Onsager's bound for Re²⁰⁺

In atomic units and in the continuum, 55 electrons around a fixed charge 75 have H = Σ (pᵢ²/2 − 75/rᵢ) + Σ 1/rᵢⱼ, with 1485 pairs. Bound the lowest energy E.

Final and intermediate bounds are rounded outwards (lower ones down, upper ones up), with their coefficients rounded in the safe direction. Gaps and percentages come from the printed numbers.

1. Bare shells. The repulsion is positive and can be dropped. The levels −5625/(2n²), with 2n² places each, fill as 2, 8, 18, 27, so E ≥ −(5625/2)·(2 + 8/4 + 18/9 + 27/16) = −691875/32 ≥ −21630.

2. Screened shells. Let v = δ/(e^(δr) − 1). Lowering the centrifugal 1/r² to v² + δv makes −75v solvable (Eckart), with levels −(75/n − nδ/2)²/2 for all ℓ < n. Once n²δ ≥ 150 a level counts as 0, which is higher. Their filled sum is at least
S = −(75 − δ/2)² − 4(75/2 − δ)² − 9(25 − 3δ/2)² − (27/2)(75/4 − 2δ)² = −691875/32 + 4125δ/2 − 157δ²/2.
A cloud with potential Q(1/r − v) turns p²/2 − 75/r into Q/75 of the screened operator plus 1 − Q/75 of the bare one, and each is filled separately.

3. Onsager's inequality. The kernel (1 − e^(−μr))/r < 1/r is positive definite, and completing its square about a potential u(r)/r with u(0) = 0 gives Σ 1/rᵢⱼ ≥ Σ u(rᵢ)/rᵢ − ½∫(u′² + u″²/μ²)dr − 55μ/2. For u = Q(1 − rv) the integral term is Q²(δ + δ³/(5μ²))(15 − π²)/36, and (15 − π²)/36 < 1/7. The best μ/δ is near (4Q²/1925)^(1/3). Here and below, the rows show the best Q from a scan of integers, and a few others.
Q = 27, μ = 1.1δ: E ≥ (9/25)S − (16/25)·21630 − (729/7 + 729/(35·1.1²) + 55·1.1/2)δ ≥ −21630 + 590.8δ − 28.26δ², at least −18550 for δ = 10.
Q = 41, μ = 1.5δ: E ≥ (41/75)S − (34/75)·21630 − (1681/7 + 1681/(35·1.5²) + 55·1.5/2)δ ≥ −21630 + 824.7δ − 42.92δ², at least −17670 for δ = 9.6.
Q = 55, μ = 1.8δ: E ≥ (11/15)S − (4/15)·21630 − (3025/7 + 3025/(35·1.8²) + 55·1.8/2)δ ≥ −21630 + 1004δ − 57.57δ², at least −17260 for δ = 8.7.
Q = 63, μ = 2δ: E ≥ (21/25)S − (4/25)·21630 − (3969/7 + 3969/(35·2²) + 55·2/2)δ ≥ −21630 + 1082δ − 65.94δ², at least −17200 for δ = 8.2.

4. A trial state. For this bound, take the filling 1s² 2p⁶ 2s² 3d¹⁰ 3s² 3p⁶ 4f¹⁴ 4s² 4p⁶ 4d⁵, which needn't be the atom's own. Average over determinants and drop exchange. By Newton's theorem each pair repels by at most ⟨1/r⟩ of its later member, so each subshell sees a point charge Z* and can be hydrogenic. Within a nodeless one there is a further factor 1 − C(4n, 2n)/16ⁿ, at most 5/8 for 1s, 0.73 for 2p, 0.78 for 3d and 0.81 for 4f. Some combination of hydrogenic 3d and 4d is orthogonal to the 3d already chosen, and serves as 4d with energy at most −Z*²/32; likewise for 2s, 3s, 3p, 4s and 4p.
1s²: Z* = 75 − 5/16 = 74.6875, energy −2·74.6875²/2 ≤ −5578
2p⁶: Z* = 75 − 2 − 2.5·0.73 = 71.175, energy −6·71.175²/8 ≤ −3799
2s²: Z* = 75 − 8 − 0.5 = 66.5, energy −2·66.5²/8 ≤ −1105
3d¹⁰: Z* = 75 − 10 − 4.5·0.78 = 61.49, energy −10·61.49²/18 ≤ −2100
3s²: Z* = 75 − 20 − 0.5 = 54.5, energy −2·54.5²/18 ≤ −330
3p⁶: Z* = 75 − 22 − 2.5 = 50.5, energy −6·50.5²/18 ≤ −850
4f¹⁴: Z* = 75 − 28 − 6.5·0.81 = 41.735, energy −14·41.735²/32 ≤ −762
4s²: Z* = 75 − 42 − 0.5 = 32.5, energy −2·32.5²/32 ≤ −66
4p⁶: Z* = 75 − 44 − 2.5 = 28.5, energy −6·28.5²/32 ≤ −152
4d⁵: Z* = 75 − 50 − 2 = 23, energy −5·23²/32 ≤ −82
The sum is −14824, and rounding up, E ≤ −14820.

Result: −17200 ≤ E ≤ −14820. Relative to the trial state's total binding, 14820, the gaps are 46.0% (no repulsion) and 16.1% (Onsager). Screening with Q = 63 closes 65.1% of the first gap.

Uncertified slack: at Q = 63 and δ = 8.2 the true one-particle levels are 1s² −2561, 2s² −473, 2p⁶ −468, 3s² −117, 3p⁶ −113, 3d¹⁰ −104, 4s² −27, 4p⁶ −24, 4d¹⁰ −18, 5s² −9.0, 4f⁷ −8.4. They sum to about −11283, against (21/25)S − (4/25)·21630 ≈ −11850, so step 2 loses 567. A numerical mean field with exchange gives −15630, which is 810 below the trial bound. That leaves 1003 of the gap 2380 to Onsager's step and that estimate's own error.

Second case. Onsager's bound for Am⁴⁰⁺. 55 electrons around a fixed charge 95 have H = Σ (pᵢ²/2 − 95/rᵢ) + Σ 1/rᵢⱼ, with 1485 pairs.

1. Bare shells. The levels −9025/(2n²), with 2n² places each, fill as 2, 8, 18, 27, so E ≥ −(9025/2)·(2 + 8/4 + 18/9 + 27/16) ≥ −34690.

2. Screened shells. Their filled sum is at least
S = −(95 − δ/2)² − 4(95/2 − δ)² − 9(95/3 − 3δ/2)² − (27/2)(95/4 − 2δ)² = −1110075/32 + 5225δ/2 − 157δ²/2.

3. Onsager's inequality. The kernel (1 − e^(−μr))/r < 1/r is positive definite, and completing its square about a potential u(r)/r with u(0) = 0 gives Σ 1/rᵢⱼ ≥ Σ u(rᵢ)/rᵢ − ½∫(u′² + u″²/μ²)dr − 55μ/2. The best μ/δ is near (4Q²/1925)^(1/3).
Q = 27, μ = 1.1δ: E ≥ (27/95)S − (68/95)·34690 − (729/7 + 729/(35·1.1²) + 55·1.1/2)δ ≥ −34690 + 590.8δ − 22.32δ², at least −30790 for δ = 13.
Q = 41, μ = 1.5δ: E ≥ (41/95)S − (54/95)·34690 − (1681/7 + 1681/(35·1.5²) + 55·1.5/2)δ ≥ −34690 + 824.7δ − 33.88δ², at least −29680 for δ = 12.
Q = 55, μ = 1.8δ: E ≥ (11/19)S − (8/19)·34690 − (3025/7 + 3025/(35·1.8²) + 55·1.8/2)δ ≥ −34690 + 1004δ − 45.45δ², at least −29150 for δ = 11.
Q = 63, μ = 2δ: E ≥ (63/95)S − (32/95)·34690 − (3969/7 + 3969/(35·2²) + 55·2/2)δ ≥ −34690 + 1082δ − 52.06δ², at least −29080 for δ = 10.

4. A trial state.
1s²: Z* = 95 − 5/16 = 94.6875, energy −2·94.6875²/2 ≤ −8965
2p⁶: Z* = 95 − 2 − 2.5·0.73 = 91.175, energy −6·91.175²/8 ≤ −6234
2s²: Z* = 95 − 8 − 0.5 = 86.5, energy −2·86.5²/8 ≤ −1870
3d¹⁰: Z* = 95 − 10 − 4.5·0.78 = 81.49, energy −10·81.49²/18 ≤ −3689
3s²: Z* = 95 − 20 − 0.5 = 74.5, energy −2·74.5²/18 ≤ −616
3p⁶: Z* = 95 − 22 − 2.5 = 70.5, energy −6·70.5²/18 ≤ −1656
4f¹⁴: Z* = 95 − 28 − 6.5·0.81 = 61.735, energy −14·61.735²/32 ≤ −1667
4s²: Z* = 95 − 42 − 0.5 = 52.5, energy −2·52.5²/32 ≤ −172
4p⁶: Z* = 95 − 44 − 2.5 = 48.5, energy −6·48.5²/32 ≤ −441
4d⁵: Z* = 95 − 50 − 2 = 43, energy −5·43²/32 ≤ −288
The sum is −25598, and rounding up, E ≤ −25590.

Result: −29080 ≤ E ≤ −25590. Relative to the trial state's total binding, 25590, the gaps are 35.6% (no repulsion) and 13.6% (Onsager). Screening with Q = 63 closes 61.6% of the first gap.

Uncertified slack: at Q = 63 and δ = 10 the true one-particle levels are 1s² −4206, 2s² −846, 2p⁶ −841, 3s² −260, 3p⁶ −255, 3d¹⁰ −245, 4s² −92, 4p⁶ −89, 4d¹⁰ −81, 4f⁹ −68. They sum to about −21790, against (63/95)S − (32/95)·34690 ≈ −22571, so step 2 loses 781. A numerical mean field with exchange gives −26812, which is 1222 below the trial bound. That leaves 1487 of the gap 3490 to Onsager's step and that estimate's own error.

Third case. Onsager's bound for Lv⁶¹⁺. 55 electrons around a fixed charge 116 have H = Σ (pᵢ²/2 − 116/rᵢ) + Σ 1/rᵢⱼ, with 1485 pairs.

1. Bare shells. The levels −6728/n², with 2n² places each, fill as 2, 8, 18, 27, so E ≥ −6728·(2 + 8/4 + 18/9 + 27/16) = −103443/2 ≥ −51730.

2. Screened shells. Their filled sum is at least
S = −(116 − δ/2)² − 4(58 − δ)² − 9(116/3 − 3δ/2)² − (27/2)(29 − 2δ)² = −103443/2 + 3190δ − 157δ²/2.

3. Onsager's inequality. The kernel (1 − e^(−μr))/r < 1/r is positive definite, and completing its square about a potential u(r)/r with u(0) = 0 gives Σ 1/rᵢⱼ ≥ Σ u(rᵢ)/rᵢ − ½∫(u′² + u″²/μ²)dr − 55μ/2. The best μ/δ is near (4Q²/1925)^(1/3).
Q = 27, μ = 1.1δ: E ≥ (27/116)S − (89/116)·51730 − (729/7 + 729/(35·1.1²) + 55·1.1/2)δ ≥ −51730 + 590.8δ − 18.28δ², at least −46960 for δ = 16.
Q = 41, μ = 1.5δ: E ≥ (41/116)S − (75/116)·51730 − (1681/7 + 1681/(35·1.5²) + 55·1.5/2)δ ≥ −51730 + 824.7δ − 27.75δ², at least −45610 for δ = 15.
Q = 55, μ = 1.8δ: E ≥ (55/116)S − (61/116)·51730 − (3025/7 + 3025/(35·1.8²) + 55·1.8/2)δ ≥ −51730 + 1004δ − 37.22δ², at least −44970 for δ = 13.
Q = 63, μ = 2δ: E ≥ (63/116)S − (53/116)·51730 − (3969/7 + 3969/(35·2²) + 55·2/2)δ ≥ −51730 + 1082δ − 42.64δ², at least −44880 for δ = 13.

4. A trial state.
1s²: Z* = 116 − 5/16 = 115.6875, energy −2·115.6875²/2 ≤ −13383
2p⁶: Z* = 116 − 2 − 2.5·0.73 = 112.175, energy −6·112.175²/8 ≤ −9437
2s²: Z* = 116 − 8 − 0.5 = 107.5, energy −2·107.5²/8 ≤ −2889
3d¹⁰: Z* = 116 − 10 − 4.5·0.78 = 102.49, energy −10·102.49²/18 ≤ −5835
3s²: Z* = 116 − 20 − 0.5 = 95.5, energy −2·95.5²/18 ≤ −1013
3p⁶: Z* = 116 − 22 − 2.5 = 91.5, energy −6·91.5²/18 ≤ −2790
4f¹⁴: Z* = 116 − 28 − 6.5·0.81 = 82.735, energy −14·82.735²/32 ≤ −2994
4s²: Z* = 116 − 42 − 0.5 = 73.5, energy −2·73.5²/32 ≤ −337
4p⁶: Z* = 116 − 44 − 2.5 = 69.5, energy −6·69.5²/32 ≤ −905
4d⁵: Z* = 116 − 50 − 2 = 64, energy −5·64²/32 = −640
The sum is −40223, and rounding up, E ≤ −40220.

Result: −44880 ≤ E ≤ −40220. Relative to the trial state's total binding, 40220, the gaps are 28.6% (no repulsion) and 11.6% (Onsager). Screening with Q = 63 closes 59.5% of the first gap.

Uncertified slack: at Q = 63 and δ = 13 the true one-particle levels are 1s² −6330, 2s² −1318, 2p⁶ −1311, 3s² −439, 3p⁶ −432, 3d¹⁰ −418, 4s² −180, 4p⁶ −175, 4d¹⁰ −165, 4f⁹ −148. They sum to about −35204, against (63/116)S − (53/116)·51730 ≈ −36408, so step 2 loses 1204. A numerical mean field with exchange gives −41868, which is 1648 below the trial bound. That leaves 1808 of the gap 4660 to Onsager's step and that estimate's own error.